A contact force in a quadratic potential

(a) A particle on the line has H = −d²/dx² − 6δ(x) + V with V = 4x² (ħ²/2m = 1). Enclose its lowest energy E₀.
(b) As in (a), with V = 9x².

Bounds are rounded outwards (lower ones down, upper ones up). Gaps and percentages come from the rounded numbers as printed.

(a) The ground state is even, so work on x > 0. The energy is ∫(ψ′² + Vψ²) − 3ψ(0)². Completing the square with any W gives ∫((ψ′ + Wψ)² + Uψ²), with U = V + W′ − W², plus a boundary term. The boundary term is (W(0) − 3)ψ(0)², so W(0) = 3 gives E₀ ≥ inf U.

For W = 3, U = 4x² − 9, and
  U + 9 = 4x² ≥ 0
so E₀ ≥ −9.

With W = 3 + ax, inf U is largest near a = 0.217. For W = 3 + x/4, U = 4x² + 1/4 − (x²/16 + 3x/2 + 9), and
  U + 249/28 = 63x²/16 − 3x/2 + 1/7 = (63/16)(x − 4/21)² ≥ 0
so E₀ ≥ −249/28 > −8.8929.

Upper bound. In this form of the energy a trial state needs no condition at 0. Take ψ = (1 + 3x/4)φ with φ = e^(−15x/4), so that ψ′/φ = −45x/16 − 3. Averaging over the normalized φ², ⟨xⁿ⁺¹⟩/⟨xⁿ⟩ = 2(n + 1)/15, so ⟨x⟩ = 2/15, ⟨x²⟩ = 8/225, ⟨x³⟩ = 16/1125 and ⟨x⁴⟩ = 128/16875. Then
  norm = ⟨9x²/16 + 3x/2 + 1⟩ = 1/50 + 1/5 + 1 = 61/50
  kinetic = ⟨2025x²/256 + 135x/8 + 9⟩ = 9/32 + 9/4 + 9 = 369/32
  potential = ⟨9x⁴/4 + 6x³ + 4x²⟩ = 32/1875 + 32/375 + 32/225 = 1376/5625
Also ψ(0)²/∫φ² = 15/2, so E₀ ≤ (369/32 + 1376/5625 − 45/2)/(61/50) < −8.7902.

So −8.8929 ≤ E₀ ≤ −8.7902, a gap of 49% of the height above the sum of min V and the bare contact level (0.208). Numerically (uncertified) E₀ ≈ −8.79218. On the same scale the lower bounds −9.0000 and −8.8929 miss it by 100% and 48%, and the upper by 0.95%.

(b) The boundary term is (W(0) − 3)ψ(0)², so W(0) = 3 gives E₀ ≥ inf U.

For W = 3, U = 9x² − 9, and
  U + 9 = 9x² ≥ 0
so E₀ ≥ −9.

With W = 3 + ax, inf U is largest near a = 0.475. For W = 3 + x/2, U = 9x² + 1/2 − (x²/4 + 3x + 9), and
  U + 613/70 = 35x²/4 − 3x + 9/35 = (35/4)(x − 6/35)² ≥ 0
so E₀ ≥ −613/70 > −8.758.

Upper bound. Take ψ = (1 + x)φ with φ = e^(−4x), so that ψ′/φ = −4x − 3. Averaging over the normalized φ², ⟨xⁿ⁺¹⟩/⟨xⁿ⟩ = (n + 1)/8, so ⟨x⟩ = 1/8, ⟨x²⟩ = 1/32, ⟨x³⟩ = 3/256 and ⟨x⁴⟩ = 3/512. Then
  norm = ⟨x² + 2x + 1⟩ = 1/32 + 1/4 + 1 = 41/32
  kinetic = ⟨16x² + 24x + 9⟩ = 1/2 + 3 + 9 = 25/2
  potential = ⟨9x⁴ + 18x³ + 9x²⟩ = 27/512 + 27/128 + 9/32 = 279/512
Also ψ(0)²/∫φ² = 8, so E₀ ≤ (25/2 + 279/512 − 24)/(41/32) = −5609/656 < −8.550.

So −8.758 ≤ E₀ ≤ −8.550, a gap of 47% of the height above the sum of min V and the bare contact level (0.441). Numerically (uncertified) E₀ ≈ −8.5588. On the same scale the lower bounds −9.000 and −8.758 miss it by 100% and 45%, and the upper by 2.0%.